Raising a lower bound with T1 and T2 operators, a few at a time: two O–O σ bonds and one lone pair of trioxidane with its O1–O2–O3 angle at 75°

Trioxidane (H₂O₃, SMILES OOO, with its heavy atoms numbered from the left), with its O1–O2–O3 angle set to 75°. Bond lengths in Å: O1–O2, O2–O3 1.39. We keep 6 electrons in 5 atom-centred combinations of RHF/def2-SVP orbitals, and freeze the other 20. They are 1 = sp(O1→O2), 2 = sp(O2→O1), 3 = sp(O2→O3), 4 = sp(O3→O2), 5 = p(O3).

Let a_p and b_p remove an up and a down electron from orbital p, and E_pq = a_p†a_q + b_p†b_q. Then H = Σ h_pq E_pq + ½ Σ (pq|rs) (E_pq E_rs − δ_qr E_ps) is defined by these rounded integrals, with h_pq = h_qp and (pq|rs) = (qp|rs) = (rs|pq). Any others are set to zero. That can drop small repulsion integrals, apart from their mean field, which we add to h. With that and the rounding, this H is only a model of the active space. Energies are in millihartree.
h11 = −2672, h22 = −3229, h33 = −3336, h44 = −3521, h55 = −3173, h12 = −442, h13 = −128, h14 = −72, h15 = 85, h23 = −242, h24 = −111, h25 = 80, h34 = −426, h35 = 36, h45 = 52
(11|11) = 951, (11|22) = 511, (11|33) = 414, (11|44) = 338, (11|55) = 319, (22|22) = 970, (22|33) = 817, (22|44) = 414, (22|55) = 347, (33|33) = 970, (33|44) = 511, (33|55) = 403, (44|44) = 951, (44|55) = 770, (55|55) = 814
(12|12) = 15, (13|13) = 2, (23|23) = 69, (24|24) = 2, (34|34) = 15, (35|35) = 2, (45|45) = 56
(11|12) = 15, (11|13) = 2, (11|14) = −4, (11|15) = −4, (11|23) = 34, (11|24) = 8, (11|34) = 7, (11|35) = −10, (11|45) = −23, (22|12) = 16, (22|13) = 7, (22|14) = 2, (22|15) = −6, (22|23) = 39, (22|24) = 5, (22|25) = 7, (22|34) = −3, (22|35) = −11, (22|45) = −10, (33|12) = −4, (33|13) = 4, (33|14) = 2, (33|15) = −7, (33|23) = 39, (33|24) = 8, (33|25) = −2, (33|34) = 16, (33|35) = −9, (33|45) = −3, (44|12) = 7, (44|13) = 8, (44|14) = −3, (44|15) = −6, (44|23) = 34, (44|24) = 2, (44|25) = −3, (44|34) = 15, (44|35) = −4, (44|45) = −6, (55|12) = 6, (55|13) = 7, (55|15) = −3, (55|23) = 22, (55|24) = −2, (55|25) = 2, (55|34) = −2, (55|35) = −2, (55|45) = −3
(12|13) = 2, (12|23) = 8, (12|34) = 2, (12|45) = −3, (14|23) = 2, (14|45) = −2, (15|23) = −2, (15|45) = 2, (23|25) = −3, (23|34) = 8, (23|35) = −4, (23|45) = −9, (24|34) = 2, (24|45) = −4, (25|34) = −3

E₀ is the lowest energy of this finite-basis H for N↑ = 3 up and N↓ = 3 down electrons. Write u_p = a_p†a_p and d_p = b_p†b_p for the occupations. ⟨H⟩ is linear in the moments, the expectation values of normal-ordered products, which make up the reduced density matrices (RDMs). As H is real, we can take the state to be real, so that a product and its adjoint have the same moment. We also average every state over exchanging up and down, so that ⟨d1⟩ = ⟨u1⟩ and so on. Minimizing ⟨H⟩ over all values of the moments that meet a chosen set of necessary conditions is a semidefinite program, and gives a lower bound (the variational 2-RDM method, or bootstrap).

The N-representability conditions that we impose are:
- Sum rules: ⟨(N↑ − 3)X⟩ = ⟨(N↓ − 3)X⟩ = 0, where X is 1, a_p†a_q or b_p†b_q.
- The square O†O has ⟨O†O⟩ ≥ 0 for every real combination O of the operators in a chosen basis, so that their moment matrix ⟨A†B⟩ is positive semidefinite. It has a block for each way of changing N↑ and N↓, up to exchanging them: a†a (with b†b and 1), a†b, aa, ba, a†a†, a†b†, a and a†. Complete blocks give the P (pair), Q (hole pair) and G (particle–hole) conditions.

For a cubic operator O, the three-body terms cancel in the anticommutator {O†, O} = O†O + OO†, which we take as its square. So ⟨{O†, O}⟩ ≥ 0 is one more condition on the same moments (Erdahl). Cubic operators in the basis get blocks of their own, with entries ⟨{A†, B}⟩. The blocks are a†aa (with b†ba) and b†aa, which if complete give the T2 condition, and aaa and baa, which give T1.

This H is small enough to diagonalize, so we do that first. To make a trial state, we take the main kets of the exact lowest state, and optimize and round their amplitudes. This trial state, which we don't normalize, gives an upper bound. In its kets, pq creates the singlet pair a_p†b_q† + a_q†b_p†, and pp creates a_p†b_p†.
ψ = 500|12 34 55⟩ + 391|12 33 55⟩ + 389|22 34 55⟩ + 350|11 34 55⟩ + 350|12 44 55⟩ + 326|11 33 55⟩ + 323|22 44 55⟩ + 272|22 33 55⟩ + 215|11 44 55⟩ + 28|15 22 44⟩ + 27|14 23 55⟩ + 24|15 22 34⟩ − 22|11 24 55⟩ − 22|12 33 44⟩ − 22|13 44 55⟩ − 21|11 33 44⟩ + 15|15 22 33⟩ − 14|11 22 55⟩ − 14|22 33 44⟩ − 14|33 44 55⟩ − 13|11 23 55⟩ − 13|13 22 55⟩ − 13|24 33 55⟩ − 12|23 44 55⟩ − 8|11 25 44⟩ − 8|11 35 44⟩ − 7|11 25 34⟩ − 6|11 25 33⟩ − 5|12 35 44⟩ − 4|11 22 45⟩ + 4|11 33 45⟩ − 4|14 22 55⟩ − 3|13 22 45⟩ − 3|14 33 55⟩ − 3|22 33 45⟩ − 2|11 22 35⟩ + 2|11 23 45⟩ + 2|25 33 44⟩
Its energy is U ≈ −12934.351, and its correlation energy, counted from the determinant of its most occupied natural orbitals, is 71. The orbitals hold 0.97, 1.04, 1.04, 0.96 and 2.00 electrons, each rounded separately. By the gap we mean U minus the lower bound, and by a gain or loss a rise or fall of the lower bound. We also use E₀ to judge our progress and decide when to stop.

We start with every linear and quadratic operator in the basis. The bound is then −12936.581.

At each step we look for single operators or small groups that would rule out the current minimizer, and shortlist them, mainly by cheap estimates that use ψ. We try each candidate by solving again, and keep the one that raises the bound most per operator. Those that we show or work through are picked afterwards: the winner, and a sample that favours large gains and violations. Choices are made before rounding, and ties or very near ties are broken arbitrarily. Gains, losses and computed bounds follow from the rounded gaps, so a very small gain or loss shows as zero. Moments, matrix entries, weights and other diagnostics are each rounded from unrounded values, so they can disagree in the last digits, or show as zero when small. Numbers are computed in floating point unless they are called proved. Proved bounds are rounded outwards, and the windows between them come from the printed numbers, as do percentages. By the minimizer we mean the optimal moments, taken near their analytic centre if they aren't unique.

The dual solution is a certificate: it writes ⟨H⟩ as the bound plus nonnegative terms, such as weighted squares. A term's slack is its value in ψ, so the slacks add up to the gap and show where the bound, or ψ, falls short. In a tight certificate, an operator's square can therefore have a large weight only if the operator nearly annihilates ψ. A certificate's split into squares isn't unique, so squares that we quote in different places can come from different splits.

Step 1. The gap is 2.230. We try 24 candidates, and show 6.
Slack in each block or other part of the certificate, leaving out any that rounds to zero: a†a 1.40, a†b 0.18, ba 0.07, a†a† 0.31, a†b† 0.27.
Terms with most slack, taking at most one from each block: the square of u2 + d2 + 0.88 u1 − 1.62 + … with weight 102 has 0.6; the square of a1†a2† + 0.82 a3†a4† + 0.22 a3†a5† + 0.21 a1†a4† + … with weight 232 has 0.21.
Gains from some candidates: b1†a3a1, b1†a4a2 and b4†a4a3 → 0.145; b1†a3a1, b2†a4a1 and b4†a4a3 → 0.143; b2†a2a1 and b3†a3a1 → 0.021; b2†a3a1, b2†a4a2 and b3†a4a3 → 0.146; b3a3a1, b3a4a2 and b2a4a3 → 0.116; b4a3a1, b4a4a2 and b1a4a3 → 0.037.
A larger group can help where its members can't. So when progress is slow, we may also add many of a block's operators at once, and repeatedly drop those that the certificate needs least. Of the groups along the way that are small enough for one step (never over 14) and keep over 15% of the gain that the pruning starts with, we take the one that gains most per operator. Blocks that are hardly violated or lack fewer than four operators are left out. A dash means that the operators added gain too little to be worth pruning, or that pruning left no such group. In block a†aa the pruning starts from only 64 of the missing operators.
block | lowest eigenvalue if complete | missing operators | gain from all | group left by pruning | its gain | per operator
a†aa | −0.0048 | 175 | 2.183 | – | – | –
b†aa | −0.0026 | 50 | 1.824 | b1†a3a1, b1†a3a2, b2†a2a1, b2†a4a1, b3†a3a1, b3†a4a1, b3†a4a2, b4†a2a1, b4†a3a1, b4†a5a1, b4†a4a2, b4†a4a3 | 0.871 | 0.073
baa | −0.0025 | 50 | 1.608 | b1a2a1, b2a2a1, b3a2a1, b4a2a1, b1a3a1, b2a3a1, b3a5a1, b2a3a2, b1a4a2, b2a4a2, b3a4a2, b3a4a3, b4a4a3, b5a5a3 | 0.529 | 0.038
We keep b1†a3a1, b1†a3a2, b2†a2a1, b2†a4a1, b3†a3a1, b3†a4a1, b3†a4a2, b4†a2a1, b4†a3a1, b4†a5a1, b4†a4a2 and b4†a4a3.

Step 2. The gap is 1.359. We try 29 candidates, and show 4.
Terms with most slack: the square of u2 + d2 + 0.69 u3 − 0.92 + … with weight 227 has 0.27; the square of a1†a2† − 0.82 a3†a4† + 0.17 a2†a5† − 0.14 a1†a5† + … with weight 446 has 0.09.
Gains from some candidates: b1†a4a2 → 0.045; b4†a4a1 → 0.037; b4†a4a1 and b4†a3a2 → 0.075; b4†a5a3 → 0.018.
We again add many operators at once and prune them. In block a†aa the pruning starts from only 64 of the missing operators.
block | lowest eigenvalue if complete | missing operators | gain from all | group left by pruning | its gain | per operator
a†aa | −0.0029 | 175 | 1.312 | – | – | –
b†aa | −0.0019 | 38 | 0.953 | b1†a4a1, b2†a3a1, b2†a3a2, b3†a2a1, b3†a3a2, b3†a4a3, b4†a4a1, b4†a5a2 | 0.385 | 0.048
baa | −0.0018 | 50 | 0.784 | b1a2a1, b2a2a1, b3a2a1, b1a3a1, b2a3a1, b1a4a1, b2a4a1, b4a4a1, b3a5a1, b2a3a2, b2a4a2, b3a4a3, b4a4a3, b5a5a3 | 0.148 | 0.011
We keep b1†a4a1, b2†a3a1, b2†a3a2, b3†a2a1, b3†a3a2, b3†a4a3, b4†a4a1 and b4†a5a2.

If a square averages to −v at the minimizer, forcing it up to zero should raise the bound by about kv²/2, where k is its stiffness. A new operator often gains more than that, since it allows other squares too. One extra solve gives the stiffness of every square: 1/k = gᵀ(∇²Φ)⁻¹g, where g is the gradient of that average with respect to the independent moments, and Φ = −μ Σ log det is the interior-point solver's barrier, summed over the blocks and scalar inequalities, at the central path's point with μ = gap/200.

Step 3. The gap is 0.974. We try 28 candidates, and show 6.
Terms with most slack: the square of u2 + d2 + 0.89 u3 − 1.02 + … with weight 193 has 0.25; the square of a1†a2† − 0.53 a3†a4† − 0.23 a1†a5† + 0.22 a2†a5† + … with weight 361 has 0.08.
add | lowest eigenvector of the enlarged matrix | eigenvalue −v | eigenvector's square in ψ | k | kv²/2 | gain
b1†a2a1 | 0.7 b2†a2a1 + 0.4 b1†a2a1 + 0.3 b3†a2a1 + 0.2 b4†a4a2 + … | −0.00020 | 0.000076 | 1100000 | 0.022 | 0.026
b1†a4a2 | 0.8 b4†a2a1 − 0.5 b1†a4a2 − 0.3 b2†a4a1 + 0.2 b3†a4a1 + … | −0.00051 | 0.00024 | 130000 | 0.017 | 0.040
b1†a4a2, b1†a5a3 | 0.7 b4†a2a1 − 0.6 b1†a4a2 − 0.3 b2†a4a1 + 0.3 b1†a3a1 + … | −0.00076 | 0.00015 | 120000 | 0.035 | 0.067
b2†a5a3 | 0.5 b4†a4a2 − 0.4 b4†a4a3 − 0.3 b4†a3a1 − 0.017 b2†a5a3 + … | −0.000059 | 0.00012 | 2900000 | 0.005 | 0.014
b3†a5a2 | 0.8 b4†a2a1 − 0.3 b4†a3a1 − 0.3 b3†a2a1 + 0.09 b3†a5a2 + … | −0.00015 | 0.00011 | 2500000 | 0.028 | 0.055
b3†a5a4 | 0.4 b3†a2a1 + 0.4 b2†a2a1 − 0.4 b4†a4a2 − 0.024 b3†a5a4 + … | −0.000074 | 0.000068 | 4900000 | 0.013 | 0.023
We keep b3†a5a2, which takes two electrons from sp(O2→O1) and p(O3) and puts one into sp(O2→O3).

Step 4. The gap is 0.919. We try 27 candidates, and show 4.
Slack by part: a†a 0.50, a†b 0.05, ba 0.02, a†a† 0.10, a†b† 0.10, b†aa 0.15.
Gains from some candidates: b1†a4a2 → 0.039; b1†a4a2, b1†a5a3 and b5†a4a1 → 0.075; b1†a4a3 → 0.029; b1†a5a4 → 0.009.
We again add many operators at once and prune them. In block a†aa the pruning starts from only 64 of the missing operators.
block | lowest eigenvalue if complete | missing operators | gain from all | group left by pruning | its gain | per operator
a†aa | −0.0017 | 175 | 0.872 | – | – | –
b†aa | −0.0011 | 29 | 0.513 | b1†a5a1, b1†a4a2, b1†a5a3, b2†a4a2, b2†a5a3, b4†a3a2, b5†a4a1, b5†a4a2 | 0.243 | 0.030
baa | −0.0011 | 50 | 0.394 | – | – | –
We keep b1†a4a2, which takes two electrons from sp(O2→O1) and sp(O3→O2) and puts one into sp(O1→O2).

Step 5. The gap is 0.880. We try 29 candidates, and show 7.
add | eigenvector | −v | in ψ | k | kv²/2 | gain
b1†a2a1 | 0.8 b2†a2a1 + 0.3 b1†a2a1 + 0.3 b3†a2a1 + 0.2 b3†a4a2 + … | −0.00017 | 0.000053 | 1200000 | 0.017 | 0.021
b1†a5a2 | 0.7 b2†a2a1 + 0.4 b3†a2a1 + 0.4 b4†a2a1 − 0.03 b1†a5a2 + … | −0.00016 | 0.000076 | 1600000 | 0.020 | 0.027
b1†a5a3 | 0.6 b1†a4a2 + 0.3 b2†a4a1 − 0.3 b1†a3a1 − 0.05 b1†a5a3 + … | −0.00019 | 0.00013 | 830000 | 0.015 | 0.025
b1†a5a3, b2†a4a2, b2†a5a3 | 0.6 b1†a4a2 + 0.4 b2†a4a2 + 0.4 b2†a4a1 + 0.4 b1†a4a1 + … | −0.00042 | 0.00016 | 310000 | 0.027 | 0.073
b2†a4a2 | 0.5 b1†a4a2 + 0.4 b2†a4a2 − 0.3 b4†a3a1 − 0.3 b3†a4a1 + … | −0.00012 | 0.00022 | 440000 | 0.003 | 0.010
b2†a5a3 | 0.4 b4†a4a2 − 0.4 b1†a4a2 + 0.4 b1†a3a1 − 0.04 b2†a5a3 + … | −0.00011 | 0.000094 | 1200000 | 0.007 | 0.016
b5†a4a1 | 0.5 b2†a3a1 + 0.4 b1†a3a2 − 0.3 b1†a4a2 − 0.06 b5†a4a1 + … | −0.00027 | 0.00011 | 410000 | 0.015 | 0.023
We keep b1†a5a2, which takes two electrons from sp(O2→O1) and p(O3) and puts one into sp(O1→O2).

Step 6. The gap is 0.853. We try 29 candidates, and show 9.
add | eigenvector | −v | in ψ | k | kv²/2 | gain
b1†a4a3 | 0.5 b3†a4a3 − 0.5 b4†a3a1 + 0.4 b1†a4a3 + 0.4 b4†a4a3 + … | −0.000060 | 0.00011 | 800000 | 0.001 | 0.005
b1†a5a3 | 0.6 b1†a4a2 − 0.4 b1†a3a1 + 0.3 b2†a4a1 − 0.05 b1†a5a3 + … | −0.00018 | 0.00012 | 800000 | 0.013 | 0.021
b2†a5a2 | 0.4 b3†a3a1 + 0.4 b4†a2a1 + 0.3 b4†a3a1 + 0.1 b2†a5a2 + … | −0.000044 | 0.00011 | 1600000 | 0.002 | 0.004
b2†a4a3 | 0.5 b4†a4a3 + 0.4 b2†a2a1 − 0.4 b3†a3a1 + 0.2 b2†a4a3 + … | −0.000026 | 0.00010 | 2700000 | 0.001 | 0.004
b3†a5a3 | 0.4 b2†a2a1 − 0.4 b4†a4a2 + 0.4 b3†a2a1 − 0.016 b3†a5a3 + … | −0.000056 | 0.000057 | 5800000 | 0.009 | 0.014
b3†a5a4 | 0.4 b2†a2a1 + 0.4 b3†a2a1 − 0.3 b4†a4a2 − 0.021 b3†a5a4 + … | −0.000055 | 0.000055 | 6900000 | 0.010 | 0.016
b4†a5a4 | 0.4 b4†a4a2 − 0.4 b2†a2a1 − 0.4 b3†a2a1 − 0.017 b4†a5a4 + … | −0.000066 | 0.000057 | 4900000 | 0.011 | 0.017
b5†a4a1 | 0.6 b2†a3a1 + 0.4 b1†a3a2 + 0.3 b4†a2a1 − 0.06 b5†a4a1 + … | −0.00027 | 0.000089 | 460000 | 0.017 | 0.028
b5†a4a3 | 0.5 b4†a4a2 − 0.5 b2†a2a1 − 0.4 b3†a2a1 − 0.2 b5†a4a3 + … | −0.000033 | 0.000052 | 1300000 | 0.001 | 0.003
We keep b5†a4a1, which takes two electrons from sp(O1→O2) and sp(O3→O2) and puts one into p(O3).

Step 7. The gap is 0.825. We try 29 candidates, and show 6.
add | eigenvector | −v | in ψ | k | kv²/2 | gain
b1†a2a1 | 0.7 b2†a2a1 + 0.6 b1†a2a1 − 0.2 b4†a3a1 − 0.2 b2†a3a2 + … | −0.00019 | 0.000054 | 1000000 | 0.018 | 0.028
b1†a5a4 | 0.5 b1†a4a2 − 0.4 b4†a4a2 − 0.4 b1†a3a1 − 0.03 b1†a5a4 + … | −0.000064 | 0.00010 | 2200000 | 0.005 | 0.010
b2†a5a2, b3†a5a3, b4†a5a3 | 0.5 b4†a4a2 − 0.4 b4†a5a3 + 0.4 b3†a3a2 − 0.4 b3†a4a3 + … | −0.00033 | 0.00018 | 280000 | 0.015 | 0.042
b3†a5a1 | 0.6 b4†a4a3 + 0.5 b3†a4a3 − 0.3 b4†a3a1 − 0.1 b3†a5a1 + … | −0.000031 | 0.000055 | 3300000 | 0.002 | 0.005
b3†a5a3, b4†a5a3 | 0.5 b4†a4a2 − 0.5 b3†a4a3 + 0.4 b3†a3a2 − 0.3 b4†a5a3 + … | −0.00027 | 0.00016 | 400000 | 0.015 | 0.035
b5†a5a3 | 0.5 b1†a3a1 + 0.4 b4†a4a3 + 0.3 b2†a3a2 − 0.3 b5†a5a3 + … | −0.000079 | 0.000046 | 700000 | 0.002 | 0.009
We keep b1†a2a1, which takes two electrons from sp(O1→O2) and sp(O2→O1) and puts one into sp(O1→O2).

Step 8. The gap is 0.797. We try 38 candidates, and show 6.
Gains from some candidates: b2†a4a2 → 0.010; b4†a3a2 → 0.015; b4†a5a3 → 0.019; b4†a5a4 → 0.018; b5†a2a1 → 0.004; b5†a4a2 → 0.016.
We again add many operators at once and prune them. In block a†aa the pruning starts from only 64 of the missing operators.
block | lowest eigenvalue if complete | missing operators | gain from all | group left by pruning | its gain | per operator
a†aa | −0.0013 | 175 | 0.750 | – | – | –
b†aa | −0.00053 | 25 | 0.391 | b1†a5a3, b2†a4a2, b2†a5a3, b4†a3a2, b5†a4a2 | 0.128 | 0.026
baa | −0.00047 | 50 | 0.290 | – | – | –
We keep b1†a5a3, b2†a4a2, b2†a5a3, b4†a3a2 and b5†a4a2.

Step 9. The gap is 0.669. We try 25 candidates, and show 6.
Slack by part: a†a 0.37, a†b 0.01, ba 0.01, a†a† 0.04, a†b† 0.10, b†aa 0.14.
Gains from some candidates: b1†a5a4 → 0.021; b2†a5a4 → 0.024; b3†a5a4 → 0.023; b5†a2a1 → 0.012; b5†a5a1 → 0.004; b5†a4a3 → 0.012.
We again add many operators at once and prune them. In block a†aa the pruning starts from only 64 of the missing operators.
block | lowest eigenvalue if complete | missing operators | gain from all | group left by pruning | its gain | per operator
a†aa | −0.0012 | 175 | 0.622 | – | – | –
b†aa | −0.00046 | 20 | 0.263 | b1†a5a1, b2†a5a1 | 0.048 | 0.024
baa | −0.00044 | 50 | 0.196 | b1a2a1, b2a2a1, b1a3a1, b3a3a1, b4a3a1, b1a4a1, b2a4a1, b1a5a1, b2a5a1, b3a4a2, b3a4a3, b4a4a3, b5a5a3 | 0.036 | 0.0028
We keep b1†a5a1 and b2†a5a1.

Step 10. The gap is 0.621. We try 21 candidates, and show 6.
Terms with most slack: the square of u2 + d2 + 0.95 u3 − 1.57 + … with weight 206 has 0.21; the square of b4†a3a1 − 0.9 b1†a4a2 + 0.73 b3†a4a1 − 0.63 b2†a4a1 + … with weight 120 has 0.06.
Gains from some candidates: b2†a5a2 → 0.022; b2†a4a3 → 0.006; b3†a5a4 → 0.021; b3†a5a4, b5†a2a1 and b5†a4a3 → 0.059; b4†a5a3 → 0.019; b5†a4a3 → 0.011.
We again add many operators at once and prune them. In block a†aa the pruning starts from only 64 of the missing operators.
block | lowest eigenvalue if complete | missing operators | gain from all | group left by pruning | its gain | per operator
a†aa | −0.00088 | 175 | 0.574 | – | – | –
b†aa | −0.00048 | 18 | 0.215 | b3†a5a4, b5†a2a1, b5†a3a1, b5†a4a3 | 0.085 | 0.021
baa | −0.00046 | 50 | 0.179 | – | – | –
We keep b2†a5a2, which takes two electrons from sp(O2→O1) and p(O3) and puts one into sp(O2→O1).

Step 11. The gap is 0.599. We try 23 candidates, and show 4.
Gains from some candidates: b4†a5a3 → 0.013; b4†a5a4 → 0.014; b4†a5a4 and b5†a4a3 → 0.021; b5†a3a1 → 0.018.
We again add many operators at once and prune them. In block a†aa the pruning starts from only 64 of the missing operators.
block | lowest eigenvalue if complete | missing operators | gain from all | group left by pruning | its gain | per operator
a†aa | −0.00090 | 175 | 0.552 | – | – | –
b†aa | −0.00036 | 17 | 0.193 | b3†a5a4, b5†a2a1, b5†a3a1, b5†a4a3 | 0.072 | 0.018
baa | −0.00034 | 50 | 0.163 | b1a2a1, b2a2a1, b1a3a1, b3a3a1, b4a3a1, b1a4a1, b2a4a1, b1a5a1, b2a5a1, b3a4a3, b4a4a3, b5a5a3 | 0.033 | 0.0028
We keep b3†a5a4, b5†a2a1, b5†a3a1 and b5†a4a3.

Step 12. The gap is 0.527. We try 13 candidates, and show 8.
add | eigenvector | −v | in ψ | k | kv²/2 | gain
b1†a4a3 | 0.6 b1†a4a3 + 0.5 b3†a4a2 + 0.3 b5†a4a3 + 0.3 b4†a3a2 + … | −0.00013 | 0.00014 | 330000 | 0.003 | 0.007
b1†a5a4 | 0.6 b1†a4a2 + 0.4 b2†a4a1 + 0.4 b2†a3a2 − 0.04 b1†a5a4 + … | −0.000023 | 0.000038 | 10000000 | 0.003 | 0.007
b2†a4a3 | 0.6 b4†a3a1 + 0.4 b3†a4a1 − 0.3 b3†a4a2 + 0.3 b2†a4a3 + … | −0.000053 | 0.00010 | 800000 | 0.001 | 0.005
b2†a5a4 | 0.7 b1†a4a2 + 0.4 b2†a4a1 + 0.3 b2†a3a2 + 0.05 b2†a5a4 + … | −0.000030 | 0.000046 | 9400000 | 0.004 | 0.010
b4†a5a4 | 0.4 b3†a4a3 − 0.4 b2†a2a1 + 0.3 b4†a3a1 + 0.2 b4†a5a4 + … | −0.000063 | 0.00012 | 1900000 | 0.004 | 0.009
b5†a5a1 | 0.7 b5†a5a1 − 0.4 b5†a2a1 + 0.4 b2†a2a1 + 0.3 b1†a2a1 + … | −0.00020 | 0.000050 | 360000 | 0.007 | 0.022
b5†a5a3 | 0.5 b2†a3a1 − 0.4 b5†a5a3 − 0.4 b5†a2a1 + 0.3 b1†a3a2 + … | −0.00010 | 0.000043 | 420000 | 0.002 | 0.006
b5†a5a4 | 0.6 b1†a4a2 − 0.5 b5†a5a4 + 0.4 b2†a4a1 + 0.2 b4†a4a3 + … | −0.00012 | 0.000039 | 250000 | 0.002 | 0.007
We keep b5†a5a1, which takes two electrons from sp(O1→O2) and p(O3) and puts one into p(O3). The new certificate has b5†a5a1 in the square of b5†a2a1 − 0.83 b5†a5a1 − 0.55 b4†a4a3 − 0.49 b5†a4a3 + …, with weight 92.

Step 13. The gap is 0.505. We try 13 candidates, and show 5.
Gains from some candidates: b1†a4a3 → 0.006; b3†a5a3 and b4†a5a4 → 0.027; b4†a5a3 → 0.012; b5†a3a2 → 0.012; b5†a5a4 → 0.003.
We again add many operators at once and prune them. In block a†aa the pruning starts from only 64 of the missing operators.
block | lowest eigenvalue if complete | missing operators | gain from all | group left by pruning | its gain | per operator
a†aa | −0.00070 | 175 | 0.458 | – | – | –
b†aa | −0.00019 | 12 | 0.099 | b3†a5a3, b4†a5a3, b4†a5a4 | 0.044 | 0.015
baa | −0.00027 | 50 | 0.135 | b1a2a1, b2a2a1, b3a3a1, b1a4a1, b2a4a1, b4a4a1, b2a3a2, b3a3a2, b4a3a2, b2a4a2, b4a4a2 | 0.032 | 0.0029
We keep b3†a5a3, b4†a5a3 and b4†a5a4.

Step 14. The gap is 0.461. We try 9 candidates, and show 4.
Slack by part: a†a 0.245, a†b 0.006, ba 0.010, a†a† 0.006, a†b† 0.082, b†aa 0.112.
Terms with most slack: the square of u3 + d3 + 0.95 u2 − 1.48 + … with weight 183 has 0.19; the square of b1†a4a2 − 0.88 b4†a3a1 + 0.73 b2†a4a1 − 0.62 b3†a4a1 + … with weight 166 has 0.041; the square of a3†b3† + 0.82 a4†b4† + 0.73 a3†b4† + 0.73 a4†b3† + … with weight 106 has 0.037.
Gains from some candidates: b1†a5a4 → 0.007; b2†a4a3 → 0.003; b3†a5a1 → 0.005; b5†a3a2 → 0.011.
We again add many operators at once and prune them. In block a†aa the pruning starts from only 64 of the missing operators.
block | lowest eigenvalue if complete | missing operators | gain from all | group left by pruning | its gain | per operator
a†aa | −0.00063 | 175 | 0.414 | – | – | –
b†aa | −0.00011 | 9 | 0.055 | b1†a4a3, b1†a5a4, b2†a4a3, b5†a3a2, b5†a5a2 | 0.044 | 0.0088
baa | −0.00023 | 50 | 0.112 | – | – | –
We keep b5†a3a2, which takes two electrons from sp(O2→O1) and sp(O2→O3) and puts one into p(O3).

With 42 operators added, the bound is −12934.801 and the gap is 0.450. We stop here to keep the program small.

To judge what completing one block would gain, we can add up kv²/2 over the negative eigenvectors that it would have at the last minimizer:
block | lowest eigenvalue | Σ kv²/2 | gain
a†aa | −0.00061 | 0.71 | 0.403
b†aa | −0.00012 | 0.017 | 0.044
aaa | 0 | 0 | 0.000
baa | −0.00021 | 0.072 | 0.105
Completing every cubic block would leave a gap of 0.045.

To see which of the first 13 choices still matter, we take each out of the final basis in turn:
operators | gain when added | loss if removed now
b1†a3a1, b1†a3a2, b2†a2a1, b2†a4a1, b3†a3a1, b3†a4a1, b3†a4a2, b4†a2a1, b4†a3a1, b4†a5a1, b4†a4a2, b4†a4a3 | 0.871 | 1.166
b1†a4a1, b2†a3a1, b2†a3a2, b3†a2a1, b3†a3a2, b3†a4a3, b4†a4a1, b4†a5a2 | 0.385 | 0.522
b3†a5a2 | 0.055 | 0.009
b1†a4a2 | 0.039 | 0.133
b1†a5a2 | 0.027 | 0.013
b5†a4a1 | 0.028 | 0.018
b1†a2a1 | 0.028 | 0.008
b1†a5a3, b2†a4a2, b2†a5a3, b4†a3a2, b5†a4a2 | 0.128 | 0.181
b1†a5a1, b2†a5a1 | 0.048 | 0.057
b2†a5a2 | 0.022 | 0.017
b3†a5a4, b5†a2a1, b5†a3a1, b5†a4a3 | 0.072 | 0.087
b5†a5a1 | 0.022 | 0.022
b3†a5a3, b4†a5a3, b4†a5a4 | 0.044 | 0.043

Call an orbital full if it holds over 1.5 electrons in ψ, empty if under 0.5, and otherwise half-full. This is what the bound loses when a whole class of operators is taken out of the basis, leaving aside the constant and any linear operators:
takes electrons from | puts them into | operators | loss
half-full, half-full | half-full | 22 | 1.512
full, half-full | half-full | 13 | 0.411
half-full, half-full | full | 6 | 0.162
full, half-full | full | 1 | 0.022

A cheaper search takes the candidate with the highest score per operator at each step, without trying the others. Let −v be the lowest eigenvalue that the candidate's block would have at the minimizer, and s the average in ψ of that eigenvector's square. From the same start, each score picks up to 20 operators, and stops sooner if it finds no candidate that fits. These are its picks, and the gap after each:
By the violation v: b1†a3a1, b1†a4a2 and b4†a4a3 → 2.085; b4†a2a1 → 2.032; b2†a4a1 → 1.980; b3†a4a3 → 1.963; b1†a5a4 → 1.913; b3†a2a1 → 1.866; b3†a4a1 → 1.703; b1†a4a3, b2†a4a2, b3†a4a2 and b4†a3a1 → 1.556; b3†a3a2 → 1.414; b2†a2a1 → 1.392; b4†a5a1 → 1.298; b3†a3a1 → 1.228; b4†a4a1 → 1.136; b4†a4a2 → 1.076; b2†a3a1 → 1.024.
By the relative violation v/(v + s): b2†a4a1, b2†a3a2 and b4†a4a3 → 2.119; b1†a4a2 → 2.094; b3†a4a1 → 2.054; b3†a3a2 → 1.998; b1†a3a1 → 1.941; b4†a2a1 → 1.773; b4†a4a2 → 1.727; b5†a4a1 → 1.659; b3†a2a1 → 1.593; b3†a4a3 → 1.539; b1†a5a3 → 1.482; b4†a5a1 → 1.394; b1†a4a1 → 1.338; b2†a3a1 → 1.293; b1†a3a2 → 1.191; b5†a4a2 → 1.159; b4†a3a2 → 1.136; b4†a3a1 → 1.089.
By their product v²/(v + s): b1†a3a1, b1†a4a2 and b4†a4a3 → 2.085; b1†a3a2, b2†a3a1 and b3†a4a3 → 2.022; b2†a2a1, b3†a3a1, b4†a4a1 and b4†a3a2 → 1.816; b3†a4a2 → 1.793; b2†a4a3 → 1.598; b3†a4a1 → 1.510; b2†a4a1 → 1.479; b1†a5a3 → 1.377; b1†a2a1 → 1.312; b2†a4a2 and b5†a4a3 → 1.251; b3†a2a1 and b4†a5a1 → 1.147.
By the estimate kv²/2, capped at gap × v/(v + s): b1†a3a1, b1†a4a2 and b4†a4a3 → 2.085; b2†a4a1, b3†a3a2, b4†a2a1 and b4†a3a1 → 1.800; b4†a4a2 → 1.741; b4†a4a1 → 1.650; b4†a5a1 → 1.544; b2†a2a1, b3†a3a1 and b4†a3a2 → 1.396; b1†a3a2, b2†a3a1 and b3†a2a1 → 1.128; b3†a5a2 → 1.069; b1†a5a1 → 1.040; b3†a4a3 → 0.988; b3†a4a1 → 0.952.
The search above, which also added many operators at once and pruned them, left 0.974 after 20 operators.

The sum-of-squares certificate for the conditions that we chose, rounded to rational numbers and verified in exact arithmetic, proves E₀ ≥ −12934.802. These are some of its main squares:
weight | operator | slack
691 | b4†a2a1 + 0.12 b2†a3a1 − 0.11 b3†a2a1 + 0.1 b4†a5a1 + … | 0.013
502 | b4†a4a3 + 0.53 b3†a4a3 − 0.29 b2†a2a1 + 0.17 b3†a2a1 + … | 0.010
334 | b1†a4a2 + 0.67 b2†a4a1 + 0.37 b2†a4a2 + 0.31 b2†a3a2 + … | 0.037
214 | b4†a3a1 + 0.68 b3†a4a1 − 0.52 b3†a4a2 − 0.46 b5†a2a1 + … | 0.028
168 | b3†a3a1 + 0.88 b4†a4a1 − 0.4 b2†a2a1 − 0.39 b4†a4a2 + … | 0.005
110 | b1†a3a1 + 0.91 b2†a3a2 + 0.85 b2†a3a1 + 0.6 b1†a3a2 + … | 0.009
To see why b3†a4a1 and b4†a3a1 go together, note that (b3†a4a1)†|12 33 55⟩ = −(b4†a3a1)†|12 44 55⟩. These kets have amplitudes 391 and 350 in ψ, so they cancel in the adjoint of b3†a4a1 + 1.1 b4†a3a1. Its square averages to 0.015 in ψ, against 0.17 for b3†a4a1 alone.
Note that (b3†a3a1)†|12 34 55⟩ = −(b4†a4a1)†|12 34 55⟩ and (b3†a3a1)†|14 23 55⟩ = (b4†a4a1)†|12 34 55⟩. In ψ, |12 34 55⟩ and |14 23 55⟩ have amplitudes 500 and 27, so they cancel in the adjoint of b3†a3a1 + 0.95 b4†a4a1. Its square averages to 0.0007 in ψ, against 0.30 for b3†a3a1 alone.
Note that b1†a3a1|12 34 55⟩ = −b2†a3a2|12 34 55⟩ and b1†a3a1|14 23 55⟩ = b2†a3a2|12 34 55⟩. In ψ, |12 34 55⟩ and |14 23 55⟩ have amplitudes 500 and 27, so they cancel in b1†a3a1 + 0.95 b2†a3a2. Its square averages to 0.0015 in ψ, against 0.30 for b1†a3a1 alone.

With the trial state, we have proved −12934.802 ≤ E₀ ≤ −12934.350, a window of 0.452, or 0.64% of ψ's correlation energy. Our earlier diagonalization gave E₀ ≈ −12934.380, so the lower bound is off by 0.422 and the upper by 0.030.